25 free fermions in a polyomino of 13 squares

A B · · ·
C D E · ·
F G H · ·
I J K L M

A to M are unit squares. Spinless fermions fill the lowest 25 levels λₙ of the continuum −∇² in their union, which has hard walls. Bound each level and the total energy. Which level is sin πx sin πy?

Bounds are rounded outwards (lower ones down, upper ones up). Gaps and percentages come from the printed bounds.

With area 13, the Li–Yau bound on the sum is 2π×25²/13 ≥ 302.0. Cutting the region into rectangles, and freeing each side that isn't entirely wall, lowers every level. A rectangle's levels are π² times the sum of (half-waves/length)² along x and y:

piece | size | hard on | levels/π²
AB | 2×1 | left, right, top | (1/2)² + (1/2)² = 1/2; 1 + (1/2)² = 5/4; (1/2)² + (3/2)² = 5/2; (3/2)² + (1/2)² = 5/2; too high: 1 + (3/2)² = 13/4
CDEFGHIJK | 3×3 | left, bottom | (1/6)² + (1/6)² = 1/18; (1/6)² + (1/2)² = 5/18; (1/2)² + (1/6)² = 5/18; (1/2)² + (1/2)² = 1/2; (1/6)² + (5/6)² = 13/18; (5/6)² + (1/6)² = 13/18; (1/2)² + (5/6)² = 17/18; (5/6)² + (1/2)² = 17/18; (1/6)² + (7/6)² = 25/18; (5/6)² + (5/6)² = 25/18; (7/6)² + (1/6)² = 25/18; (1/2)² + (7/6)² = 29/18; (7/6)² + (1/2)² = 29/18; (5/6)² + (7/6)² = 37/18; (7/6)² + (5/6)² = 37/18; (1/6)² + (3/2)² = 41/18; (3/2)² + (1/6)² = 41/18; (1/2)² + (3/2)² = 5/2; (3/2)² + (1/2)² = 5/2; too high: (7/6)² + (7/6)² = 49/18
LM | 2×1 | right, bottom, top | (1/4)² + 1 = 17/16; (3/4)² + 1 = 25/16; too high: (5/4)² + 1 = 41/16

Hard partitions raise every level:

piece | size | levels/π²
AB, LM | 2×1 | (1/2)² + 1 = 5/4; 1 + 1 = 2; (3/2)² + 1 = 13/4; too high: (1/2)² + 2² = 17/4
CDEFGHIJK | 3×3 | (1/3)² + (1/3)² = 2/9; (1/3)² + (2/3)² = 5/9; (2/3)² + (1/3)² = 5/9; (2/3)² + (2/3)² = 8/9; (1/3)² + 1 = 10/9; 1 + (1/3)² = 10/9; (2/3)² + 1 = 13/9; 1 + (2/3)² = 13/9; (1/3)² + (4/3)² = 17/9; (4/3)² + (1/3)² = 17/9; 1 + 1 = 2; (2/3)² + (4/3)² = 20/9; (4/3)² + (2/3)² = 20/9; 1 + (4/3)² = 25/9; (4/3)² + 1 = 25/9; (1/3)² + (5/3)² = 26/9; (5/3)² + (1/3)² = 26/9; (2/3)² + (5/3)² = 29/9; (5/3)² + (2/3)² = 29/9; too high: (4/3)² + (4/3)² = 32/9

Crouzeix–Raviart levels μₙ on triangles of diameter at most h give 1/λₙ ≤ 1/μₙ + (0.1893h)² (Liu). This proves λ₂₈ ≥ 34, which lets the Lehmann–Goerisch method turn 27 piecewise polynomial Ritz functions into lower bounds. Level by level, there are four lower bounds and two upper ones:

n | ≥ cut | ≥ enclosing 5×4 box | ≥ Liu | ≥ Lehmann | ≤ Ritz | ≤ partitioned
1 | 0.54 | 1.01 | 1.92 | 1.93384 | 1.93386 | 2.20
2 | 2.74 | 2.19 | 4.03 | 4.04770 | 4.04771 | 5.49
3 | 2.74 | 2.86 | 5.34 | 5.36130 | 5.36131 | 5.49
4 | 4.93 | 4.04 | 6.62 | 6.64798 | 6.64799 | 8.78
5 | 4.93 | 4.16 | 8.46 | 8.50738 | 8.50740 | 10.97
6 | 7.12 | 5.94 | 10.18 | 10.25265 | 10.25268 | 10.97
7 | 7.12 | 6.02 | 10.52 | 10.57598 | 10.57600 | 12.34
8 | 9.32 | 6.93 | 11.49 | 11.55629 | 11.55630 | 12.34
9 | 9.32 | 7.13 | 12.32 | 12.39628 | 12.39629 | 14.26
10 | 10.48 | 8.78 | 14.01 | 14.08824 | 14.08826 | 14.26
11 | 12.33 | 9.10 | 14.36 | 14.44711 | 14.44713 | 18.65
12 | 13.70 | 10.26 | 16.52 | 16.63633 | 16.63636 | 18.65
13 | 13.70 | 10.48 | 17.12 | 17.26771 | 17.26774 | 19.74
14 | 13.70 | 11.44 | 18.49 | 18.65060 | 18.65062 | 19.74
15 | 15.42 | 11.86 | 19.60 | 19.73920 | 19.73921 | 19.74
16 | 15.90 | 12.33 | 20.39 | 20.59324 | 20.59333 | 21.94
17 | 15.90 | 13.42 | 20.95 | 21.12924 | 21.12928 | 21.94
18 | 20.28 | 14.82 | 23.66 | 23.88830 | 23.88848 | 27.42
19 | 20.28 | 15.42 | 24.02 | 24.29132 | 24.29144 | 27.42
20 | 22.48 | 15.81 | 25.29 | 25.56177 | 25.56203 | 28.52
21 | 22.48 | 16.18 | 26.17 | 26.44822 | 26.44862 | 28.52
22 | 24.67 | 16.67 | 28.20 | 28.53441 | 28.53522 | 31.81
23 | 24.67 | 17.00 | 28.47 | 28.83259 | 28.83314 | 31.81
24 | 24.67 | 18.97 | 29.26 | 29.64472 | 29.64567 | 32.08
25 | 24.67 | 19.73 | 31.26 | 31.68581 | 31.68864 | 32.08

Below, bracketing sums the cut and partitioned columns, and the finer Liu row and the last row sum theirs. The other rows are separate runs. Rows with a polynomial degree use Lehmann–Goerisch and Ritz, on meshes that are plain or graded towards the re-entrant corners. Liu's totals are compared with the last upper bound.

method | size | total ≥ | total ≤ | gap/upper | time
bracketing | 3 and 3 pieces | 344 | 478 | 28% | –
Liu, h = 0.35 | 588 edges | 378.7 | – | 12% | 70 ms
Liu, h = 0.088 | 9840 edges | 428.6 | – | 0.95% | 1.3 s
degree 2 | 173 functions | no bound, as Ritz value 27 is 35.69 | 451.9 | – | 10 ms
degree 3 | 415 functions | 423 | 434 | 2.5% | 30 ms
degree 3, graded | 619 functions | 425.7 | 433.6 | 1.8% | 50 ms
degree 5, graded | 2371 functions | 432.7182 | 432.7248 | 0.0015% | 0.2 s

The function sin πx sin πy vanishes on every grid line, so 2π² = 19.739… is an exact level. Only the enclosure of λ₁₅ contains it, so it is that level, and simple. It has 13 nodal domains, where Courant's theorem allows 15.